The ground-state spin of Fe₈Cu₈ as a trivalent cage of 2 quadrilaterals and 8 pentagons

Sites 1, 2, 3, 4, 13, 14, 15, 16 are Fe³⁺ (s = 5/2); sites 5…12 are Cu²⁺ (s = 1/2). H = Σ J Sᵢ·Sⱼ over 24 bonds (model values, cm⁻¹):
J = 100 on 5–6, 5–12, 6–7, 7–8, 8–9, 9–10, 10–11, 11–12
J = 60 on 1–2, 1–4, 1–7, 2–3, 2–9, 3–4, 3–11, 4–5, 6–14, 8–15, 10–16, 12–13, 13–14, 13–16, 14–15, 15–16
Without diagonalizing, which total spin from 0 to 24 has the least energy E(S)? M is the total Sᶻ.

Bounds are rounded outwards (lower ones down, upper ones up) unless marked “about”. Differences and the percentage come from the printed bounds.

Lieb–Mattis fails on the loop 1–2–9–8–7–1, with its 5 antiferromagnetic bonds. A best collinear state turns 2, 4, 6, 7, 10, 11, 13, 15 down and frustrates 5–12, 6–7, 8–9, 10–11, for an energy −3800 + 2×100 = −3600 and |M| = 0.

S(A) sums the spins on the sites A, and a ⊗ b → c gives the sizes of two spins and of their sum. In a coupled state Sᵢ acts as gᵢS(A) (projection theorem), with g = 1 at first. Joining A to B adds the energy K times the product S(A)·S(B), where K = Σ J gᵢgⱼ over the bonds between them:
  Align S(1,3,5,9) to 6: g = 1/12 for s = 1/2 and 5/12 for s = 5/2.
  Align S(2,4,7,11) to 6: g = 1/12 for s = 1/2 and 5/12 for s = 5/2.
  Align S(6,10,13,15) to 6: g = 1/12 for s = 1/2 and 5/12 for s = 5/2.
  Align S(8,12,14,16) to 6: g = 1/12 for s = 1/2 and 5/12 for s = 5/2.
  S(6,10,13,15) with S(8,12,14,16), 6 ⊗ 6 → 0: product (0 − 42 − 42)/2 = −42, K = 4×60×(1/12)×(5/12) + 4×60×(5/12)×(5/12) = 50, energy −2100.
  S(1,3,5,9) with S(2,4,7,11), 6 ⊗ 6 → 0: product (0 − 42 − 42)/2 = −42, K = 4×60×(5/12)×(5/12) + 4×60×(1/12)×(5/12) = 50, energy −2100.
So min E ≤ −2×2100 = −4200, with S = 0. A matrix-product state certifies E(0) ≤ −4263.7. Any sector with a lower bound above that is out.

Split H − 180M into solvable pieces and their symmetry images, whose minima add up to a lower bound. M′ is a piece's own M:
  50 S₁·S₇ is least at 5/2 ⊗ 1/2 → 2: 50×(−1.75) = −87.5; likewise S₂·S₉, S₃·S₁₁, S₄·S₅, S₆·S₁₄, S₈·S₁₅, S₁₀·S₁₆ and S₁₂·S₁₃
  90 S₅·S₆ − 90M′ is least at 1/2 ⊗ 1/2 → 0: 90×(−0.75) − 90×0 = −67.5; likewise S₅·S₁₂, S₆·S₇, S₇·S₈, S₈·S₉, S₉·S₁₀, S₁₀·S₁₁ and S₁₁·S₁₂
  5 S₅·S(4,6) is least at 1/2 ⊗ 3 → 5/2: 5×(−2) = −10 [16 images]
  60 S(1,3)·S(2,4) − 180M′ is least at 5 ⊗ 5 → 2: 60×(−27) − 180×2 = −1980; likewise S(13,15)·S(14,16)
Bonds in several pieces get their full J: 50 + 2×5 = 60 on 1–7; 90 + 2×5 = 100 on 5–6 (and bonds equivalent by symmetry). The pieces' fields total 180 on 1, 2, 3, 4, 13, 14, 15, 16; 2×90 = 180 on 5…12. The sum is −8×87.5 − 8×67.5 − 16×10 − 2×1980 = −5360, so at M = S, E(S) ≥ −5360 + 180S. That reaches −4263.7 at S ≈ 6.09, and excludes S ≥ 7.

A moment bound minimizes ⟨H⟩ requiring only ⟨O†O⟩ ≥ 0 for spin polynomials O of a given degree (at degree 3, scalars and vectors on connected sites), and that S² acts as S(S+1) in the moments used. Optimality adds two facts about a sector's lowest state: ⟨[H, Sᵢ·Sⱼ×Sₖ]⟩ = 0, and ⟨[O, [H, O]]⟩ ≥ 0 for O = Σ c Sᵢ·Sⱼ. Certified bounds on E(S) (costs are for S = 0), with a dash where one wasn't run:
S | multiplets | degree 1 (13 moments, <0.1 s) ≥ | degree 2 (463, 0.7 s) ≥ | + optimality (463, 1 s) ≥ | + degree 3 (1381, 4 s) ≥ | trial ≤
0 | 611,478 | −5430.8 | −4284.2 | −4278.4 | −4268.1 | −4263.7
1 | 1,771,056 | −5407.5 | −4261.0 | −4254.9 | −4243.1 | −4227.9
2 | 2,750,960 | −5360.9 | −4211.8 | – | – | –
3 | 3,463,824 | −5291.0 | −4133.6 | – | – | –
4 | 3,863,312 | −5197.7 | −4025.4 | – | – | –
5 | 3,947,944 | −5081.2 | −3888.7 | – | – | –
6 | 3,756,536 | −4941.3 | −3725.0 | – | – | –
The spins not listed are already excluded.

Degree 1 removes none; degree 2 removes S = 1 to 6. E(0) is enclosed to 4.4 cm⁻¹ (0.10% of 4263.7). So the ground state has S = 0, as the collinear state suggests. The lowest level of another spin lies between −4243.1 + 4263.7 = 20.6 and −4227.9 + 4268.1 = 40.2 cm⁻¹ higher. In H − hM, no higher spin crosses before h = 20.6 cm⁻¹, about 22 T at g = 2 (0.9337 cm⁻¹ per tesla).

Uncertified, symmetrized ⟨Sᵢ·Sⱼ⟩ at S = 0 in the last relaxation (trial state in brackets), for one bond of each symmetry class: −7.23 (−7.22) on 1–2, −1.54 (−1.57) on 1–7, −0.07 (−0.06) on 5–6.